The third D level of four bosons on a centre of charge 10, by projecting the repulsion

Four identical spinless bosons of unit mass and charge −1 move around a fixed charge Z = 10. In the continuum and in atomic units, H = Σᵢ(pᵢ²/2 − 10/rᵢ) + Σᵢ<ⱼ 1/rᵢⱼ. The sector D has L = 2 and even parity, with multiplets at E₁ ≤ E₂ ≤ …. Enclose E₃.

Bounds and ranges are rounded outwards (lower ends down, upper ends up), with the blocks' levels rounded down. The shares kept and each step's gap come from the printed numbers.

Without repulsion the orbitals lie at −50/n², and D begins with 1s³3d at −155.556; 1s³4d at −153.125; 1s³5d at −152; 1s³6d at −151.389. So E₃ ≥ −152. As Z → ∞ the third level becomes 1s³5d. The hydrogenic Slater integrals of 1s³5d, in units of Z, are F⁰ = 5/8 for 1s²; F⁰ = 402821/10077696, G² = 99875/272097792 for 1s5d.

For a projector P on pair functions, Cauchy–Schwarz gives 1/r₁₂ ≥ P(P r₁₂ P)⁻¹P (Bazley). With a single function this replaces ⟨1/r₁₂⟩ by 1/⟨r₁₂⟩. At Z = 10 the six pairs of 1s³5d D are:
pair | number | ⟨1/r₁₂⟩ | ⟨r₁₂⟩ | share kept
1s² S | 3 | F⁰ = 6.250 | 0.2188 | 73%
1s5d D | 3 | F⁰ + G²/5 = 0.4004 | 3.454 | 72%
Summed over pairs, that keeps 14.6 of a repulsion of 20.0.

Let P cover all pairs from 1s, 3d–5d, so that a boson outside this set feels no repulsion. Lower all omitted orbitals of each l to the first of them, written for instance ≥6d (Fox). This comparison Hamiltonian splits into blocks. The inner block, with all four in the set, has 110 states, starting at −139.057, −137.843 and −137.081. The others have infinitely degenerate levels. Here are the lowest few, one for each symmetry of the core, which is named by its largest component:
1s³ S + ≥6d: −136.286 − 50/36 ≥ −137.675
1s² S + ≥2p, ≥2p: −95.429 − 50/4 − 50/4 ≥ −120.429
The first undercuts −137.081, so E₃ ≥ −137.675.

Next we add hydrogenic shells or compact orbitals r^(l+j) exp(−20r), j = 0, 1, …, whose one-boson levels are also replaced by lower bounds. Compact (1,1) means one s and one p in all. At each step E₃ lies above the lesser of the two block columns, and below full CI in the same orbitals, all verified in interval arithmetic. Gaps are relative to 18.975, the best CI energy's rise above −152, and times leave out the integrals and the other moves.
step | added | states | inner block's third level | lowest other block | CI | gap | seconds | other moves tried, and their gaps
1 | 1s, 3d–5d | 110 | −137.081 | S + ≥6d at −137.675 | −131.300 | 34% | 0.06 | –
2 | compact (1,1) | 203 | −134.364 | S + ≥6d at −134.956 | −131.605 | 18% | 0.05 | 6d–7d: 27%
3 | 6d–7d | 899 | −134.562 | S + ≥8d at −134.349 | −132.525 | 11% | 0.1 | compact (2,2,1): 11%
4 | compact (2,2,1) | 2322 | −133.711 | S + ≥8d at −133.499 | −132.868 | 4.4% | 0.2 | 8d: 11%
5 | compact (3,3,2,1) | 6727 | −133.454 | S + ≥8d at −133.242 | −132.983 | 2.5% | 0.5 | 8d: 4.4%; 4f: 4.4%
6 | compact (5,4,3,2) | 17870 | −133.349 | S + ≥8d at −133.138 | −133.019 | 1.7% | 1.5 | 8d: 2.5%; 4f: 2.5%
7 | compact (7,6,5,4,3) | 113663 | −133.251 | S + ≥8d at −133.043 | −133.025 | 1.2% | 18 | 8d: 1.7%; 4f: 1.7%
Step 3 moves the limiting block's ≥6d to ≥8d, worth 50(1/36 − 1/64) = 0.608, and the bound, now set by the inner block, gains 0.394. Thus −133.251 ≤ E₃ ≤ −133.025, from step 7.

These diagnostics are uncertified, and use unrounded values. The last CI state's repulsion of 18.0 comes mainly from the pair symmetries below. The fourth column is the share that the projection misses in each step's own CI state. The last is how far the third inner level, whichever state that then is, falls if this symmetry's repulsion is dropped.
symmetry | pairs | repulsion | missed at steps 1–7 | fall
S | 3.00 | 17.1 | 27%, 6.6%, 6.6%, 3.1%, 2.2%, 1.8%, 1.2% | 17.7
D | 3.00 | 0.817 | 27%, 27%, 2.0%, 1.7%, 1.3%, 0.94%, 0.44% | 1.01
In all 0.21 is missed, 98% of it in S pairs, against a last gap of 0.226. Traces aside, the CI state (in brackets, the inner block's) has 2.999 (2.999) s and 1.000 (1.000) d bosons, and in unscreened orbitals it includes 66% (58%) 1s³6d, 20% (26%) 1s³5d, 10% (11%) 1s³4d and 2.5% (2.5%) 1s³3d.

The D continuum starts at the lowest S level of three bosons, which a separate calculation puts in [−132.06, −132.05]. So E₃ is bound by 0.96 to 1.21. Step 7's other eigenvalues put E₁ in [−135.007, −134.765] and E₂ in [−133.806, −133.574]. With the inner block's next level in place of its third, the best step gives only E₄ ≥ −133.043, which proves no gap above E₃.

Beyond first order, Δ = E₃ + (38/25)Z² − 1.99513Z lies in [−1.203, −0.976]. Projection and CI at other charges give:
Z = 6 (1s, 3d–9d, 4f + 14 compact): E₃ in [−43.889, −43.724], Δ in [−1.140, −0.974]
Z = 18 (1s, 3d–6d + 25 compact): E₃ in [−458.056, −457.476], Δ in [−1.489, −0.908]